# Completing a square for each off-diagonal term: 6 electrons in 4 orbitals of the azide ion with its N1–N2–N3 angle at 155°

The azide ion (N₃⁻, SMILES [N-]=[N+]=[N-], with its heavy atoms numbered from the left), with its N1–N2–N3 angle set to 155°. Bond lengths in Å: N1–N2, N2–N3 1.16. We keep 6 electrons in 4 atom-centred combinations of RHF/6-31G* orbitals, and freeze the other 16. They are 1 = sp(N1), 2 = p(N1), 3 = p(N2), 4 = p(N3). Only the Coulomb integrals (pp|qq) and the larger exchange integrals (pq|pq) are kept, and the mean field of the others is included in h.

H = Σ h_pq E_pq + ½ Σ (pq|rs) (E_pq E_rs − δ_qr E_ps), where E_pq = a†_p↑ a_q↑ + a†_p↓ a_q↓. It is defined by these rounded integrals, in units of 5 millihartree, with h_pq = h_qp and (pq|rs) = (qp|rs) = (rs|pq). Any others are zero.
h11 = −530, h22 = −479, h33 = −443, h44 = −326, h23 = −40, h24 = 10, h34 = −40
(11|11) = 147, (11|22) = 127, (11|33) = 66, (11|44) = 40, (22|22) = 139, (22|33) = 79, (22|44) = 46, (33|33) = 154, (33|44) = 79, (44|44) = 139
(12|12) = 20

Proved bounds are rounded outwards, the gaps between them come from the printed numbers, and a number after “at most” is rounded up. Means, estimates and other approximate numbers below are rounded one at a time, so a list of them can miss its exact total in the last digit, and one that shows as zero may just be small. The bounds and gains that are used to compare choices come from unrounded coefficients, so a proof with rounded ones can differ from them. Choices that are combined are tuned again together, so their gains do not simply add.

The aim is to bound the lowest energy E with three up and three down electrons from below, by using the Cauchy–Schwarz inequality to trade every term that moves electrons for terms that only count them.

## A trial state

H is small enough to diagonalize numerically, so we use the ground state and its energy to choose a short trial state, allowing up to nine configurations and 30 determinants in all. For an upper bound, mix these configurations, where |2↑↓2⟩ means a†_1↑ a†_1↓ a†_2↑ a†_3↓ a†_4↑ a†_4↓ acting on the vacuum, and so on:
φ1 = |2↑↓2⟩ − |2↓↑2⟩
φ2 = |2↑2↓⟩ − |2↓2↑⟩
φ3 = |22↑↓⟩ − |22↓↑⟩
φ4 = |2202⟩
φ5 = |2022⟩
φ6 = |2220⟩
The determinant |2↑↓2⟩ has the energy −2·530 − 479 − 443 − 2·326 + 147 + 139 + 2·127 + 2·66 + 4·40 + 79 + 2·46 + 2·79 − 20 = −1493. By the Slater–Condon rules, the lower triangle of ⟨φi|H + 1493|φj⟩ is
φ1: 0
φ2: 80, −34
φ3: −20, 80, 2
φ4: −80, 0, −80, 60
φ5: −80, 20, 0, 0, 75
φ6: 0, 20, −80, 0, 0, 77
Take ψ = 20 φ1 − 20 φ2 + 20 φ3 + 19 φ4 + 11 φ5 + 11 φ6. Then ⟨ψ|H + 1493|ψ⟩ = −326348 and ⟨ψ|ψ⟩ = 3003, so E ≤ −1493 − 326348/3003 ≤ −1601.67.

## The terms to pay for

Write a1 = a_1↑ and b1 = a_1↓, x1 = a1†a1 and y1 = b1†b1 for their occupations, x1′ = 1 − x1, and so on. Let D be the part of H that is diagonal in these occupations. The ground state can be taken even or odd under reversing all spins. Then a term and its mirror image have the same mean, so we add their coefficients, and we average over each determinant and its mirror image. Measured from −1493, D has the values
|2↑2↓⟩ −17, |2↑↓2⟩ 0, |22↑↓⟩ 1, |↑22↓⟩ 58, |2202⟩ 60, |↑2↓2⟩ 68, |2022⟩ 75, |2220⟩ 77, |↑↓22⟩ 144, |0222⟩ 245

The amplitude of a single hop can depend on the other occupations. Wherever the hop can act, we can rewrite it by using x + x′ = 1 and the fixed numbers of electrons: the x′ add up to 1 and the y′ add up to 1. We choose the form whose pieces will be cheapest, which usually means factors that are rarely 1 in ψ:
a3†a2: −80 becomes −80 y1′ − 80 y2′ − 80 y3′ − 80 y4′
a4†a2: 20 becomes 20 y1′ + 20 y2′ + 20 y3′ + 20 y4′
a4†a3: −80 becomes −80 y1′ − 80 y2′ − 80 y3′ − 80 y4′

The rest of H is then Σ t (X + X†), with these terms.

| term | X | t | 2t ⟨X⟩ in ψ |
| --- | --- | --- | --- |
| 1 | a1†b2†b1a2 | 20 | 0.00 |
| 2 | a2†b2†b1a1 | 20 | 0.00 |
| 3 | y1′a3†a2 | −80 | 0.00 |
| 4 | y2′a3†a2 | −80 | −11.72 |
| 5 | y3′a3†a2 | −80 | −20.25 |
| 6 | y4′a3†a2 | −80 | −21.31 |
| 7 | y1′a4†a2 | 20 | 0.00 |
| 8 | y2′a4†a2 | 20 | −2.93 |
| 9 | y3′a4†a2 | 20 | −5.33 |
| 10 | y4′a4†a2 | 20 | −2.93 |
| 11 | y1′a4†a3 | −80 | 0.00 |
| 12 | y2′a4†a3 | −80 | −21.31 |
| 13 | y3′a4†a3 | −80 | −20.25 |
| 14 | y4′a4†a3 | −80 | −11.72 |

## Choosing how to factor each term

If X = ±A†B, and α and β are positive with αβ ≥ t², then
α A†A + β B†B + t (X + X†) = (αA ± tB)†(αA ± tB)/α + (β − t²/α) B†B ≥ 0.
So the term can be traded for −α A†A − β B†B, which is diagonal. In a state where these two have the means p and q, the best ratio is α/β = q/p, and the trade costs 2|t| √(pq). We want the factoring with the smallest pq, among those with at most two fermion operators in each factor. To estimate p and q, use ψ, adding 0.001 to the probability of every determinant, without normalizing again, so that none is free.

Term 3, y1′a3†a2:
(b1†a3)†(b1†a2): ⟨x3y1′⟩ ≈ 0.003 and ⟨x2y1′⟩ ≈ 0.003, which costs about 0.48
−(a2†b1†)†(a3†b1†): ⟨x2′y1′⟩ ≈ 0.001 and ⟨x3′y1′⟩ ≈ 0.001, which costs about 0.16
(y1′)†(a3†a2): ⟨y1′⟩ ≈ 0.0040 and ⟨x2x3′⟩ ≈ 0.3906, which costs about 6.32
(a2†a3)†(y1′): ⟨x2′x3⟩ ≈ 0.311 and ⟨y1′⟩ ≈ 0.004, which costs about 5.64
Take −(a2†b1†)†(a3†b1†).

Term 5, y3′a3†a2:
(b3†a3)†(b3†a2): ⟨x3y3′⟩ ≈ 0.2694 and ⟨x2y3′⟩ ≈ 0.2564, which costs about 42.05
−(a2†b3†)†(a3†b3†): ⟨x2′y3′⟩ ≈ 0.1342 and ⟨x3′y3′⟩ ≈ 0.1212, which costs about 20.41
(y3′)†(a3†a2): ⟨y3′⟩ ≈ 0.3906 and ⟨x2x3′⟩ ≈ 0.3906, which costs about 62.50
(a2†a3)†(y3′): ⟨x2′x3⟩ ≈ 0.3107 and ⟨y3′⟩ ≈ 0.3906, which costs about 55.74
Take −(a2†b3†)†(a3†b3†).

Term 6, y4′a3†a2:
(b4†a3)†(b4†a2): ⟨x3y4′⟩ ≈ 0.1765 and ⟨x2y4′⟩ ≈ 0.1765, which costs about 28.24
−(a2†b4†)†(a3†b4†): ⟨x2′y4′⟩ ≈ 0.1342 and ⟨x3′y4′⟩ ≈ 0.1342, which costs about 21.47
(y4′)†(a3†a2): ⟨y4′⟩ ≈ 0.3107 and ⟨x2x3′⟩ ≈ 0.3906, which costs about 55.74
(a2†a3)†(y4′): ⟨x2′x3⟩ ≈ 0.3107 and ⟨y4′⟩ ≈ 0.3107, which costs about 49.71
Take −(a2†b4†)†(a3†b4†).

Term 12, y2′a4†a3:
(b2†a4)†(b2†a3): ⟨x4y2′⟩ ≈ 0.1765 and ⟨x3y2′⟩ ≈ 0.1765, which costs about 28.24
−(a3†b2†)†(a4†b2†): ⟨x3′y2′⟩ ≈ 0.1342 and ⟨x4′y2′⟩ ≈ 0.1342, which costs about 21.47
(y2′)†(a4†a3): ⟨y2′⟩ ≈ 0.3107 and ⟨x3x4′⟩ ≈ 0.3107, which costs about 49.71
(a3†a4)†(y2′): ⟨x3′x4⟩ ≈ 0.3906 and ⟨y2′⟩ ≈ 0.3107, which costs about 55.74
Take −(a3†b2†)†(a4†b2†).

## Balancing the squares

Factor the other terms by the same rule. The bound will be the lowest value of what is left of D, so no determinant may be lowered too far. Each proof is tuned with a small margin for rounding and a slight preference for small α and β, which can lower its bound a little. With the ratios that suit ψ, |2↑↓2⟩ would be left at about −110.2. Shifting the ratios numerically, to make the lowest value as high as possible, gives these.

| term | t | X | α A†A | β B†B | slack in ψ |
| --- | --- | --- | --- | --- | --- |
| 1 | 20 | (a2†b1†)†(a1†b2†) | 20 x2′y1′ | 20 x1′y2′ | 0.00 |
| 2 | 20 | (a1†b1†)†(a2†b2†) | 353 x1′y1′ | 1.14 x2′y2′ | 0.05 |
| 3 | −80 | −(a2†b1†)†(a3†b1†) | 80 x2′y1′ | 80 x3′y1′ | 0.00 |
| 4 | −80 | −(a2†b2†)†(a3†b2†) | 146 x2′y2′ | 43.84 x3′y2′ | 0.00 |
| 5 | −80 | −(a2†b3†)†(a3†b3†) | 75.48 x2′y3′ | 84.8 x3′y3′ | 0.00 |
| 6 | −80 | −(a2†b4†)†(a3†b4†) | 80.2 x2′y4′ | 79.81 x3′y4′ | 0.00 |
| 7 | 20 | −(a2†b1†)†(a4†b1†) | 20 x2′y1′ | 20 x4′y1′ | 0.00 |
| 8 | 20 | −(a2†b2†)†(a4†b2†) | 35.9 x2′y2′ | 11.15 x4′y2′ | 0.00 |
| 9 | 20 | −(a2†b3†)†(a4†b3†) | 19.81 x2′y3′ | 20.2 x4′y3′ | 0.00 |
| 10 | 20 | −(a2†b4†)†(a4†b4†) | 10.85 x2′y4′ | 36.9 x4′y4′ | 0.00 |
| 11 | −80 | −(a3†b1†)†(a4†b1†) | 80 x3′y1′ | 80 x4′y1′ | 0.00 |
| 12 | −80 | −(a3†b2†)†(a4†b2†) | 78.73 x3′y2′ | 81.3 x4′y2′ | 0.00 |
| 13 | −80 | −(a3†b3†)†(a4†b3†) | 83.7 x3′y3′ | 76.47 x4′y3′ | 0.00 |
| 14 | −80 | −(a3†b4†)†(a4†b4†) | 43.25 x3′y4′ | 148 x4′y4′ | 0.00 |

What is left of D is
|2↑2↓⟩ −108.75, |2↑↓2⟩ −108.93, |22↑↓⟩ −108.865, |↑22↓⟩ 8, |2202⟩ −108.5, |↑2↓2⟩ −12, |2022⟩ −108.04, |2220⟩ −107.9, |↑↓22⟩ 74, |0222⟩ −108
Its lowest value gives E ≥ −1493 − 108.93 = −1601.93. That is at most 0.26 below the upper bound. The slacks in the table account for 0.05, and determinants that are left above the lowest for 0.19. Rounding accounts for the remaining 0.02.
With the best unrounded ratios, these squares give about −1601.73 (computed, not proved).

We also scan for better squares, and try five candidates, but none raises the bound by as much as 0.01 (computed, not proved).

## Result

So −1601.93 ≤ E ≤ −1601.67 is proved for this Hamiltonian. The window is 0.26 wide (about 1.3 millihartree), against the 91.67 by which the upper bound lies below the lowest determinant. Diagonalizing in floating point gives E ≈ −1601.73, which isn't part of the proof.

# The same method for one N–F σ bond and two lone pairs of fluoramine with its N–F bond stretched to 2.00 Å

Fluoramine (FH₂N, SMILES NF), with its N–F bond stretched from 1.40 to 2.00 Å. Its heavy atoms lie in the xy plane. We keep 6 electrons in 4 localized RHF/cc-pVDZ orbitals, and freeze the other 12. Filled in the mean field: 1 = pz(F), 2 = p(F), 3 = σ(N–F). Empty: 4 = σ*(N–F). Only the repulsion integrals that round to at least 30 millihartree in size are kept, and the mean field of the others is included in h.

H = Σ h_pq E_pq + ½ Σ (pq|rs) (E_pq E_rs − δ_qr E_ps), where E_pq = a†_p↑ a_q↑ + a†_p↓ a_q↓. It is defined by these rounded integrals, in units of 10 millihartree, with h_pq = h_qp and (pq|rs) = (qp|rs) = (rs|pq). Any others are zero.
h11 = −428, h22 = −428, h33 = −369, h44 = −257, h34 = 110
(11|11) = 90, (11|22) = 81, (11|33) = 65, (11|44) = 45, (22|22) = 90, (22|33) = 65, (22|44) = 45, (33|33) = 64, (33|44) = 52, (44|44) = 61
(12|12) = 4, (13|13) = 3, (23|23) = 3, (34|34) = 20
(11|34) = −24, (22|34) = −24, (33|34) = −14, (44|34) = 5

The aim is to bound the lowest energy E with three up and three down electrons from below, by using the Cauchy–Schwarz inequality to trade every term that moves electrons for terms that only count them.

## A trial state

H is small enough to diagonalize numerically, so we use the ground state and its energy to choose a short trial state, allowing up to nine configurations and 30 determinants in all. For an upper bound, mix these configurations, where |22↑↓⟩ means a†_1↑ a†_1↓ a†_2↑ a†_2↓ a†_3↑ a†_4↓ acting on the vacuum, and so on:
φ1 = |2220⟩
φ2 = |2202⟩
φ3 = |22↑↓⟩ − |22↓↑⟩
The determinant |2220⟩ has the energy −2·428 − 2·428 − 2·369 + 90 + 90 + 64 + 4·81 + 4·65 + 4·65 − 2·4 − 2·3 − 2·3 = −1382. By the Slater–Condon rules, the lower triangle of ⟨φi|H + 1382|φj⟩ is
φ1: 0
φ2: 20, 73
φ3: 0, 38, 92
Take ψ = 100 φ1 − 31 φ2 + 11 φ3. Then ⟨ψ|H + 1382|ψ⟩ = −68631 and ⟨ψ|ψ⟩ = 11203, so E ≤ −1382 − 68631/11203 ≤ −1388.12.

## The terms to pay for

The ground state can be taken even or odd under reversing all spins. Then a term and its mirror image have the same mean, so we add their coefficients, and we average over each determinant and its mirror image. Measured from −1382, D has the values
|2220⟩ 0, |2↑2↓⟩ 15, |↑22↓⟩ 15, |22↑↓⟩ 26, |2↑↓2⟩ 70, |↑2↓2⟩ 70, |2202⟩ 73, |↑↓22⟩ 82, |2022⟩ 91, |0222⟩ 91

The amplitude of a single hop can depend on the other occupations. Wherever the hop can act, we can rewrite it by using x + x′ = 1 and the fixed numbers of electrons: the x′ add up to 1 and the y′ add up to 1. We choose the form whose pieces will be cheapest, which usually means factors that are rarely 1 in ψ:
a4†a3: 220 − 48 x1 − 48 y1 − 48 x2 − 48 y2 − 28 y3 + 10 y4 becomes 58 y1′ + 58 y2′ + 38 y3′

The rest of H is then Σ t (X + X†), with these terms.

| term | X | t | 2t ⟨X⟩ in ψ |
| --- | --- | --- | --- |
| 1 | a1†b2†b1a2 | 4 | 0.00 |
| 2 | a1†b3†b1a3 | 3 | 0.00 |
| 3 | a2†b2†b1a1 | 4 | 0.00 |
| 4 | a2†b3†b2a3 | 3 | 0.00 |
| 5 | a3†b3†b1a1 | 3 | 0.00 |
| 6 | a3†b3†b2a2 | 3 | 0.00 |
| 7 | a3†b4†b3a4 | 20 | 0.43 |
| 8 | a4†b4†b3a3 | 20 | −11.07 |
| 9 | y1′a4†a3 | 58 | 0.00 |
| 10 | y2′a4†a3 | 58 | 0.00 |
| 11 | y3′a4†a3 | 38 | −2.31 |

## Choosing how to factor each term

Term 7, a3†b4†b3a4:
(b4a3)†(b3a4): ⟨x3y4⟩ ≈ 0.0198 and ⟨x4y3⟩ ≈ 0.0198, which costs about 0.79
−(b3†a3)†(b4†a4): ⟨x3y3′⟩ ≈ 0.0138 and ⟨x4y4′⟩ ≈ 0.0138, which costs about 0.55
(a4†a3)†(b4†b3): ⟨x3x4′⟩ ≈ 0.9074 and ⟨y3y4′⟩ ≈ 0.9074, which costs about 36.30
(b3†b4)†(a3†a4): ⟨y3′y4⟩ ≈ 0.1006 and ⟨x3′x4⟩ ≈ 0.1006, which costs about 4.02
−(a4†b4)†(a3†b3): ⟨x4′y4⟩ ≈ 0.0138 and ⟨x3′y3⟩ ≈ 0.0138, which costs about 0.55
(a4†b3†)†(a3†b4†): ⟨x4′y3′⟩ ≈ 0.0118 and ⟨x3′y4′⟩ ≈ 0.0118, which costs about 0.47
Take (a4†b3†)†(a3†b4†).

Term 8, a4†b4†b3a3:
(b4a4)†(b3a3): ⟨x4y4⟩ ≈ 0.0948 and ⟨x3y3⟩ ≈ 0.9016, which costs about 11.69
−(b3†a4)†(b4†a3): ⟨x4y3′⟩ ≈ 0.0888 and ⟨x3y4′⟩ ≈ 0.8956, which costs about 11.28
(a3†a4)†(b4†b3): ⟨x3′x4⟩ ≈ 0.10058 and ⟨y3y4′⟩ ≈ 0.90742, which costs about 12.08
(b3†b4)†(a4†a3): ⟨y3′y4⟩ ≈ 0.10058 and ⟨x3x4′⟩ ≈ 0.90742, which costs about 12.08
−(a3†b4)†(a4†b3): ⟨x3′y4⟩ ≈ 0.0888 and ⟨x4′y3⟩ ≈ 0.8956, which costs about 11.28
(a3†b3†)†(a4†b4†): ⟨x3′y3′⟩ ≈ 0.0868 and ⟨x4′y4′⟩ ≈ 0.8936, which costs about 11.14
Take (a3†b3†)†(a4†b4†).

Term 9, y1′a4†a3:
(b1†a4)†(b1†a3): ⟨x4y1′⟩ ≈ 0.003 and ⟨x3y1′⟩ ≈ 0.003, which costs about 0.35
−(a3†b1†)†(a4†b1†): ⟨x3′y1′⟩ ≈ 0.001 and ⟨x4′y1′⟩ ≈ 0.001, which costs about 0.12
(y1′)†(a4†a3): ⟨y1′⟩ ≈ 0.004 and ⟨x3x4′⟩ ≈ 0.907, which costs about 6.99
(a3†a4)†(y1′): ⟨x3′x4⟩ ≈ 0.101 and ⟨y1′⟩ ≈ 0.004, which costs about 2.33
Take −(a3†b1†)†(a4†b1†).

Term 11, y3′a4†a3:
(b3†a4)†(b3†a3): ⟨x4y3′⟩ ≈ 0.0888 and ⟨x3y3′⟩ ≈ 0.0138, which costs about 2.66
−(a3†b3†)†(a4†b3†): ⟨x3′y3′⟩ ≈ 0.0868 and ⟨x4′y3′⟩ ≈ 0.0118, which costs about 2.43
(y3′)†(a4†a3): ⟨y3′⟩ ≈ 0.1006 and ⟨x3x4′⟩ ≈ 0.9074, which costs about 22.96
(a3†a4)†(y3′): ⟨x3′x4⟩ ≈ 0.10058 and ⟨y3′⟩ ≈ 0.10058, which costs about 7.64
Take −(a3†b3†)†(a4†b3†).

## Balancing the squares

Factor the other terms by the same rule. With the ratios that suit ψ, |22↑↓⟩ would be left at about −45.5. Shifting the ratios numerically, to make the lowest value as high as possible, gives these.

| term | t | X | α A†A | β B†B | slack in ψ |
| --- | --- | --- | --- | --- | --- |
| 1 | 4 | (a2†b1†)†(a1†b2†) | 4 x2′y1′ | 4 x1′y2′ | 0.00 |
| 2 | 3 | (a3†b1†)†(a1†b3†) | 3 x3′y1′ | 3 x1′y3′ | 0.00 |
| 3 | 4 | (a1†b1†)†(a2†b2†) | 4 x1′y1′ | 4 x2′y2′ | 0.00 |
| 4 | 3 | (a3†b2†)†(a2†b3†) | 3 x3′y2′ | 3 x2′y3′ | 0.00 |
| 5 | 3 | (a1†b1†)†(a3†b3†) | 97 x1′y1′ | 0.1 x3′y3′ | 0.01 |
| 6 | 3 | (a2†b2†)†(a3†b3†) | 97 x2′y2′ | 0.1 x3′y3′ | 0.01 |
| 7 | 20 | (a4†b3†)†(a3†b4†) | 20 x4′y3′ | 20 x3′y4′ | 0.86 |
| 8 | 20 | (a3†b3†)†(a4†b4†) | 38.6 x3′y3′ | 10.37 x4′y4′ | 1.50 |
| 9 | 58 | −(a3†b1†)†(a4†b1†) | 66.4 x3′y1′ | 50.67 x4′y1′ | 0.00 |
| 10 | 58 | −(a3†b2†)†(a4†b2†) | 66.4 x3′y2′ | 50.67 x4′y2′ | 0.00 |
| 11 | 38 | −(a3†b3†)†(a4†b3†) | 44.3 x3′y3′ | 32.6 x4′y3′ | 1.84 |

What is left of D is
|2220⟩ −10.37, |2↑2↓⟩ −10.335, |↑22↓⟩ −10.335, |22↑↓⟩ −10.3, |2↑↓2⟩ 33.8, |↑2↓2⟩ 33.8, |2202⟩ −10.1, |↑↓22⟩ 78, |2022⟩ −10, |0222⟩ −10
Its lowest value gives E ≥ −1382 − 10.37 = −1392.37. That is at most 4.25 below the upper bound. The slacks in the table account for 4.22, and determinants that are left above the lowest for 0.02. Rounding accounts for the remaining 0.01.

## Looking for better squares

No ratios can do much better with these squares, because they can't rule out a mixture of determinants with about these probabilities, each including its mirror image, in which the terms lower the energy by as much as the squares allow:
|2220⟩ 0.503, |22↑↓⟩ 0.363, |2202⟩ 0.134, |2022⟩ 0.00013, |0222⟩ 0.00013
These are rounded, and any under 0.000001 are left out, so they may not add up to exactly 1.

A new square can help only if it rules that mixture out.
- Another factoring can help only if its pq is smaller for the mixture.
- Putting 1 = a†a + aa† between A† and B, for any spin orbital, gives factors with one more fermion operator, which lower fewer determinants.
- A square of two products lets its term lower the energy, whatever its sign in ψ. If the term doesn't really lower the energy, add a third product that cancels the other two on ψ. Its cross terms change other terms' coefficients.

For each term, we scan all the other factorings, and all the ways to insert 1 just once in its present factoring, to find which cost least for the mixture. We also scan the terms' factors for a third product that cancels well. The candidates are the most promising few of each kind, judged by their costs and by the terms' signs in ψ.

With the best unrounded ratios, the squares so far give about −1392.30. Here are the candidates that the scan picks, with costs from the unrounded probabilities, and each with the rise from that when all the ratios are balanced again (computed, not proved).
1. Factor some of term 1 as −(b1†a1)†(b2†a2). Its cost for the mixture goes from 0.00 to 0.00. Rise: 0.00.
2. Factor some of term 2 as −(b1†a1)†(b3†a3). Its cost for the mixture goes from 0.00 to 0.00. Rise: 0.00.
3. Square a4†b3† + a3†b4† − 0.71 a3†b3† for term 7. That term's full cost for the mixture is 7.26, and it contributes 0.43 in ψ. Rise: 4.15.
4. Square a3†b3† − a4†b3† − 1.8 a3†b4† for term 11. That term's full cost for the mixture is 11.83, and it contributes −2.31 in ψ. Rise: 4.15.
We add them in turn, largest rise first, and keep up to four that each gain more than 0.03 plus 6% of the gap to the upper bound, both alone and on top of those already kept. If together they close less than 15% of that gap, we keep none.
Take candidate 4, for a bound of about −1388.15.

We scan again, and try three candidates, but none raises the bound by as much as 0.01 (computed, not proved).

## The improved proof

With |A|² = A†A, subtract
11.1|a3†b3† − a4†b3† − 1.8 a3†b4†|², which takes 11.1 x3′y3′ + 11.1 x4′y3′ + 35.964 x3′y4′ from D
That leaves t = 0.02 for term 7 and t = 6.92 for term 11.

| term | t | X | α A†A | β B†B | slack in ψ |
| --- | --- | --- | --- | --- | --- |
| 1 | 4 | (a2†b1†)†(a1†b2†) | 4 x2′y1′ | 4 x1′y2′ | 0.00 |
| 2 | 3 | (a3†b1†)†(a1†b3†) | 3 x3′y1′ | 3 x1′y3′ | 0.00 |
| 3 | 4 | (a1†b1†)†(a2†b2†) | 4 x1′y1′ | 4 x2′y2′ | 0.00 |
| 4 | 3 | (a3†b2†)†(a2†b3†) | 3 x3′y2′ | 3 x2′y3′ | 0.00 |
| 5 | 3 | (a1†b1†)†(a3†b3†) | 87 x1′y1′ | 0.11 x3′y3′ | 0.01 |
| 6 | 3 | (a2†b2†)†(a3†b3†) | 87 x2′y2′ | 0.11 x3′y3′ | 0.01 |
| 7 | 0.02 | (a4†b3†)†(a3†b4†) | 0.02 x4′y3′ | 0.02 x3′y4′ | 0.00 |
| 8 | 20 | (a3†b3†)†(a4†b4†) | 64.8 x3′y3′ | 6.18 x4′y4′ | 0.01 |
| 9 | 58 | −(a3†b1†)†(a4†b1†) | 79.6 x3′y1′ | 42.27 x4′y1′ | 0.00 |
| 10 | 58 | −(a3†b2†)†(a4†b2†) | 79.6 x3′y2′ | 42.27 x4′y2′ | 0.00 |
| 11 | 6.92 | −(a3†b3†)†(a4†b3†) | 2.82 x3′y3′ | 17 x4′y3′ | 0.00 |

What is left of D is
|2220⟩ −6.18, |2↑2↓⟩ −6.135, |↑22↓⟩ −6.135, |22↑↓⟩ −6.052, |2↑↓2⟩ 27.2, |↑2↓2⟩ 27.2, |2202⟩ −5.94, |↑↓22⟩ 78, |2022⟩ 0, |0222⟩ 0
Its lowest value gives E ≥ −1382 − 6.18 = −1388.18. That is at most 0.06 below the upper bound. The slacks in the table account for 0.03, the squares of three products for 0.00, and determinants that are left above the lowest for 0.02. Rounding accounts for the remaining 0.01.

## Result

So −1388.18 ≤ E ≤ −1388.12 is proved for this Hamiltonian. The window is 0.06 wide (about 0.60 millihartree), against the 6.12 by which the upper bound lies below the lowest determinant. Diagonalizing in floating point gives E ≈ −1388.14, which isn't part of the proof.